Lower bounds from spin-reflection positivity for an 11-site piece of the square lattice in the Hubbard model

The sites, with one orbital each, lie on a square grid:

 1   2   3   4
 5   6   7   8   9
    10  11

The 14 nearest-neighbour bonds are 1–2–3–4, 5–6–7–8–9, 10–11, 1–5, 2–6, 3–7, 4–8, 6–10 and 7–11. The Hamiltonian is H = −t Σ hᵢⱼ + U Σ nᵢ↑nᵢ↓, where hᵢⱼ = Σσ (c†ᵢσ cⱼσ + h.c.) hops along a bond. Here t = 1 and U = 2, so energies are in units of t.

E(M) is the lowest energy of this finite lattice model with 11 electrons and Sᶻ = M, that is, with total spin at least M. We certify these energies and the spin gap.

Bounds are rounded outwards (lower ones down, upper ones up), unless marked ≈. Differences and percentages come from the printed numbers.

Sites 2, 4, 5, 7, 9 and 10 form one sublattice, against five in the other, and we start from half the difference, M = 1/2. Exchange particles and holes for the down spins, with a sign on one sublattice. A state becomes a 462×462 matrix W, indexed by the occupations a of six up electrons and b of six down holes. H acts as L(W) = TW + WT + D∘W, where T is the spinless hopping, ∘ multiplies entries, and D(a, b) = 12 − 2a·b. The cross term is minus a Gram matrix.

Replacing a Hermitian W by |W| can't raise that term and changes no other, so some lowest state has W₀ ⪰ 0 (Lieb). If W ≻ 0 and L(W) ⪰ eW, then E(1/2) tr(W₀W) = tr(W₀L(W)) ≥ e tr(W₀W). This matrix form of Barta's bound needs only 462×462 factorizations for 213,444 amplitudes. The one-electron levels are ±2.867, ±1.795, ±1.379, ±0.809 and 0 (three times). W = 1 has L(W) = 2T, so the lowest six give e ≈ 2×(−6.850) = −13.700. The best determinant found gives −9.04927 and a converged Lanczos vector −9.53407. Errors below are measured from the latter, as shares of the correlation energy between the two, 0.48480.

The matrix exp(−βT) is a projected spin-density-wave state, and multiplying its entries by exp(−gD), a Gutzwiller factor, keeps it positive. With tr W² = 1 and δ = 10⁻⁷ added to the diagonal, the largest e and the Rayleigh quotient bracket E(1/2) (a dash is below −100):

β | g = 0 | g = 0.05 | g = 0.1 | g = 0.2 | g = 0.3
0.3 | [−11.1, −6.6] | [−11.3, −6.2] | [−11.4, −5.8] | [−11.7, −5.0] | [−12.0, −4.3]
0.5 | [−10.8, −8.3] | [−10.47, −8.0] | [−10.7, −7.7] | [−11.0, −7.0] | [−11.3, −6.2]
0.7 | [−36, −8.92] | [−11.8, −8.86] | [−10.19, −8.71] | [−10.51, −8.1] | [−10.9, −7.4]
1.5 | [–, −9.02] | [−42, −9.26] | [−17.2, −9.39] | [−10.6, −9.36] | [−10.50, −8.96]
3 | [–, −8.78] | [−57, −9.09] | [−29, −9.30] | [−21, −9.42] | [−17.8, −9.17]
10 | [–, −8.71] | [–, −9.02] | [−90, −9.24] | [−77, −9.38] | [−66, −9.16]

The best lower bound here, at β = 0.7 and g = 0.1, errs by 135%, and the best upper bound, at β = 3 and g = 0.2, by 24%. The latter state's own lower bound is worse than that of W = 1. Lanczos vectors grown from W = 1 needn't be positive, so δ is tuned for their lower bounds.

steps | least eigenvalue of W | δ | E(1/2) ≥ | error | E(1/2) ≤ | error
4 | −0.02 | 0.03 | −10.78 | 257% | −8.134 | 289%
8 | −0.004 | 0.03 | −10.13 | 123% | −9.410 | 26%
12 | −0.002 | 0.01 | −10.31 | 160% | −9.514 | 4.1%
16 | −6×10⁻⁴ | 0.003 | −10.19 | 135% | −9.523 | 2.3%
24 | −4×10⁻⁴ | 0.003 | −9.79 | 53% | −9.5330 | 0.22%
32 | −3×10⁻⁵ | 3×10⁻⁴ | −9.600 | 14% | −9.53403 | 0.0083%

After 118 Lanczos steps, W's eigenvalues begin 0.757, 0.397, 0.342, 0.155 and 0.126. With δ = 10⁻⁷ it proves −9.53409 ≤ E(1/2) ≤ −9.53407, in 2.1 s. Other sectors go the same way.

M | size of W | free electrons | E(M) ≥ | E(M) ≤ | E(M) − E(M − 1)
1/2 | 462 | −13.700 | −9.5341 | −9.5340 | –
3/2 | 330 | −13.700 | −9.4043 | −9.4041 | [0.1297, 0.1300]
5/2 | 165 | −12.082 | −8.3315 | −8.3314 | [1.0726, 1.0729]
7/2 | 55 | −9.324 | −6.5283 | −6.5282 | [1.8031, 1.8033]
9/2 | 11 | −5.734 | −4.1206 | −4.1205 | [2.4076, 2.4078]
11/2 | 1 | 0.000 | 0.0000 | 0.0000 | [4.1205, 4.1206]

So the ground state is a doublet, and the lowest state of higher spin is 0.1297 to 0.1300 above it, against 0.000 for free electrons.